The one-dimensional exponential model of [Li–H]²⁺

Two electrons on a continuous line repel by w(r) = exp(−r/3), in atomic units. Fixed nuclei of charges 3 and 1 at x = −1.25 and 1.25 attract each with v(x) = −3 exp(−|x + 1.25|/3) − exp(−|x − 1.25|/3). E is the lowest singlet, and E′ the lowest triplet. Nuclear repulsion is not included.

Bounds, including those on v, orbital energies and Onsager's cost, are rounded outwards (lower ones down, upper ones up). Gaps and the percentage recovered come from the printed numbers.

Cutting the line at ±8 with Neumann conditions can only lower E, and v ≥ −0.363 outside. With one or two electrons out there, their repulsion dropped and the rest bounded as below, the energy is at least −2.736 − 0.363 = −3.099 or −2 × 0.363 = −0.726. So a lower bound for |x| < 8 holds on the whole line, up to −3.099.

At the nuclei, v(−1.25) = −3 − exp(−5/6) = −3.435 and v(1.25) = −3 exp(−5/6) − 1 = −2.304. Inside the cuts, orbitals 1 to 4 have energies of at least −2.736, −2.015, −1.516, −1.096. Dropping w gives E ≥ −2 × 2.736 = −5.472.

Onsager: w is positive definite, so the two electrons with countercharges 1.4 and 0.4 at −1.25 and 1.25 have energy ≥ 0, self-terms included. In place of their repulsion, v becomes −1.6 exp(−|x + 1.25|/3) − 0.6 exp(−|x − 1.25|/3), at a cost of ½(2 + 1.4² + 0.4²)w(0) + 0.56w(2.5) ≤ 2.304. The new levels inside the cuts give E ≥ −2 × 1.420 − 2.304 = −5.144, recovering 44% of w's effect (about 0.741).

A preliminary trial state gives E ≤ −4.73. Bazley's inequality w ≥ P[P(w + c)⁻¹P]⁻¹P − c holds for any projection P and shift c > 0. If P keeps the orbital products with energy under the cutoff −4.73 + c, all others stay at or above −4.73, and a finite matrix gives the bound. For the orbitals (1,1) alone, ⟨w⟩ ≈ 0.759 would become 1/0.6945 − 0.7 ≈ 0.740 at c = 0.7. The cutoff −4.03 keeps (1,1), (1,2) and (1,3), where 1/(w + 0.7) ≈ [[0.694, −0.020, 0.049], [−0.020, 0.738, −0.048], [0.049, −0.048, 0.823]]. From unrounded entries and orbital energies, H becomes [[−4.724, 0.034, −0.084], [0.034, −4.088, 0.077], [−0.084, 0.077, −3.727]], which gives −4.734. The best trial state's main configurations in the first eight orbitals have these uncertified weights.
orbitals | energy | in that matrix's lowest state | in the best trial state
(1,1) | −2 × 2.736 = −5.472 | 0.9883 | 0.9814
(1,3) | −2.736 − 1.516 = −4.252 | 0.0077 | 0.0082
(2,2) | −2 × 2.015 = −4.030 | left out | 0.0048
(1,2) | −2.736 − 2.015 = −4.751 | 0.0040 | 0.0043
(1,4) | −2.736 − 1.096 = −3.832 | left out | 0.0003
(2,3) | −2.015 − 1.516 = −3.531 | left out | 0.0002
all others | – | under 0.0005 | 0.0008

Rayleigh–Ritz with walls at ±8 gives upper bounds, and gaps are relative to w's effect, 0.741.
c | cutoff | Neumann states | lower | upper | gap | time
0.7 | −4.03 | 3 | −4.734 | −4.721 | 1.8% | 20 ms
1.5 | −3.23 | 8 | −4.7315 | −4.7294 | 0.28% | 20 ms
3 | −1.73 | 26 | −4.73095 | −4.73043 | 0.070% | 30 ms
5 | 0.27 | 71 | −4.73082 | −4.73065 | 0.023% | 30 ms
10 | 5.27 | 183 | −4.730764 | −4.730728 | 0.0049% | 60 ms
30 | 25.27 | 604 | −4.7307517 | −4.7307474 | 0.00058% | 0.41 s
At the fixed cutoff 5.27, c = 0.5 gives −4.731023, c = 5 gives −4.730794, c = 10 gives −4.730764 and c = 11 gives only the omitted states' 5.27 − 11 = −5.73. Altogether −4.7307517 ≤ E ≤ −4.7307474.

The same method encloses the other state.
state | bound without w (inside the cuts) | main orbitals and weight | lower | upper | minus E
lowest triplet | −4.751 | (1,2), 98% | −4.2437127 | −4.2437081 | [0.4870347, 0.4870436]

Moving the two nuclei gives:
distance | nuclear repulsion | that plus E | E′ − E
1.5 | 3w(1.5) = 1.8196 | [−3.25429, −3.25428] | [0.61017, 0.61021]
2 | 3w(2) = 1.5403 | [−3.35642, −3.35640] | [0.53648, 0.53651]
2.5 | 3w(2.5) = 1.30379463 | [−3.4269571, −3.4269527] | [0.4870347, 0.4870436]
3 | 3w(3) = 1.1036 | [−3.48000, −3.47998] | [0.46165, 0.46168]
4 | 3w(4) = 0.7908 | [−3.55949, −3.55948] | [0.46460, 0.46464]
The total falls at each step outwards.